Error bounds on the occupation of 2πg in OAl₂

OAl₂ is linear, in the order Al–O–Al along z. It has Al–O = 1.73 Å. Ĥ is the Coulomb Hamiltonian of 10 electrons (24 more are frozen) in 10 orbitals: 4σu² 2πu⁴ 6σg² 5σu² of Hartree–Fock (RHF) in cc-pVDZ, and the lowest 5 of the 6 virtual combinations closest to the STO-3G space. Its rounded integrals define a finite-basis problem, not the continuum one. Energies are in mEh, with totals counted from E(RHF) = −558.799 Eh. The Fock levels are 4σu −628 (68% on O), 2πu −483 (90% on O), 6σg −332 (98% on Al), 5σu −296 (91% on Al), 2πg 197 (100% on Al), 3πu 249 (90% on Al) and 7σg 403 (86% on Al). Percentages are uncertified weights of orbitals on sets of like atoms and, below, of vectors in excitations i → a of the RHF determinant (only the largest are listed).

ψ is the lowest of 2552 ¹Ag states (in D₂h), and A is the occupation of 2πg, the number of electrons in that shell. Operators are projected on these states. Enclose ⟨A⟩ in ψ from the means E, a and standard deviations σ, Δ of Ĥ, A in trial states φ: the normalized Møller–Plesset wavefunctions through a given order. A sharp floor under the second level may be used. Bounds are rounded outwards. Widths are taken from the printed bounds; other table entries, intermediate steps and diagnostics use unrounded values.

As an exception, ratios quoted in the text come from the printed numbers. Bounds on sin θ are rounded up, and the worst-case cos θ down.

The one-electron matrix of A has the rounded eigenvalues 0 (×8), 1 (×2). Filling the unrounded ones from either end with 5 pairs gives A₋ = 0 ≤ A ≤ A₊ = 4. The determinant is an eigenstate of A, with Δ = 0, and its σ² = 199² is 25% 2πu² → 3πu², 22% 6σg 5σu → 2πg 3πu and 7.3% 6σg² → 3πu². The second ¹Ag level (34% 5σu² → 2πg²), rounded down, is β = 356. A verified Cholesky factorization of Ĥ − β plus a rank-one term proves that only ψ lies below it (this step needs the whole matrix, and is not timed below).

Write ψ = φ cos θ + χ sin θ, with χ ⊥ φ. Any admixture of levels above β adds to the spread of φ's energy, so (Temple, Eckart) tan θ ≤ σ/(β − E), which for order 1 is 80.90/(356 + 39.1): at worst, sin θ = 0.2006 and cos θ = 0.9796. If B ⪰ 0 has mean b in φ, Cauchy–Schwarz gives ⟨B⟩ ≥ ⟨ψ|B|φ⟩²/b ≥ (b cos θ − Δ sin θ)²/b for a positive bracket (Weinhold). Here a = 0.020 and Δ = 0.1738. For B = A the bracket is 0.020×0.9796 − 0.1738×0.2006 = −0.015, which adds nothing to A₋. For B = 4 − A the bracket is 3.980×0.9796 − 0.1738×0.2006 = 3.864, so ⟨A⟩ ≤ 4 − 3.864²/3.980 ≈ 0.25.

The same steps for each trial state, with the milliseconds taken to find it, give:
φ | dimension | ms | E | σ | a | Δ | sin θ ≤ | lower | upper
RHF | 1 | <0.1 | 0.0 | 199 | 0.000 | 0 | 0.489 | A₋ | 0.96
order 1 | 58 | 5 | −39.1 | 80.9 | 0.020 | 0.174 | 0.201 | A₋ | 0.25
order 2 | 889 | 10 | −45.2 | 39.1 | 0.038 | 0.239 | 0.0970 | A₋ | 0.13
order 3 | 2282 | 16 | −46.4 | 21.6 | 0.048 | 0.268 | 0.0537 | 0.023 | 0.089
order 4 | 2548 | 21 | −46.6 | 13.2 | 0.052 | 0.280 | 0.0329 | 0.035 | 0.075
order 6 | 2552 | 31 | −46.7 | 6.46 | 0.055 | 0.286 | 0.0161 | 0.045 | 0.065
order 8 | 2552 | 42 | −46.7 | 3.72 | 0.055 | 0.287 | 0.00925 | 0.049 | 0.061

The width at order 8 is 22% of 0.0549, the distance from RHF's 0 to the uncertified true 0.0549.

Diagonalization (uncertified) gives E₀ = −46.73 and ⟨A⟩ = 0.0549, and locates the slack. For some of the trial states, the table compares the bound on sin θ that an exact E₀ would allow with the true value, and then shows what the error χ is made of and how much it changes ⟨A⟩:
φ | E − E₀ | Eckart's √((E − E₀)/(β − E₀)) | true sin θ | χ | cosine of χ and (A − a)φ | linear term, sin 2θ ⟨χ, Aφ⟩ | ⟨A⟩ − a
order 1 | 7.6 | 0.14 | 0.11 | 69% doubles | 0.68 | 0.025 | 0.035
order 2 | 1.5 | 0.061 | 0.045 | 60% doubles | 0.67 | 0.015 | 0.017
order 3 | 0.34 | 0.029 | 0.020 | 38% doubles | 0.60 | 0.0064 | 0.0069
order 4 | 0.086 | 0.015 | 0.0090 | 33% doubles | 0.52 | 0.0026 | 0.0027
order 6 | 0.011 | 0.0052 | 0.0021 | 34% quadruples | 0.27 | 0.00032 | 0.00033

At order 2, the bound on sin θ is 2.2 times the truth: it allows for an error only 403 above E₀, while the root-mean-square excitation is 867.

With order 8's sin θ ≤ 0.00925, other observables are bounded too:
observable | range | RHF | a | Δ | lower | upper
electric field gradient at Al, Σq(3z² − r²)/r⁵ over all other charges q, about that nucleus, averaged over the 2 such atoms (in a.u.) | [−3.3, 4.53] | −0.954 | −0.856 | 0.556 | −0.867 | −0.845
number of promoted electrons, the total occupation of the orbitals that RHF leaves empty | [0, 10] | 0 | 0.121 | 0.486 | 0.112 | 0.132

Varying Al–O, with new orbitals, order 8 gives:
Al–O | β − E | σ | sin θ ≤ | range | a | Δ | lower | upper
1.50 Å | 417 | 0.586 | 0.00141 | [0, 4] | 0.0509 | 0.279 | 0.0501 | 0.0518
1.73 Å | 403 | 3.72 | 0.00925 | [0, 4] | 0.055 | 0.287 | 0.049 | 0.061
2.00 Å | 317 | 32.4 | 0.102 | [0, 4] | 0.06 | 0.296 | 0.01 | 0.16
2.30 Å | 235 | 258 | 0.740 | [0, 4] | 0.07 | 0.315 | A₋ | 2.52
2.80 Å | −71 | 1300 | no bound | – | – | – | – | –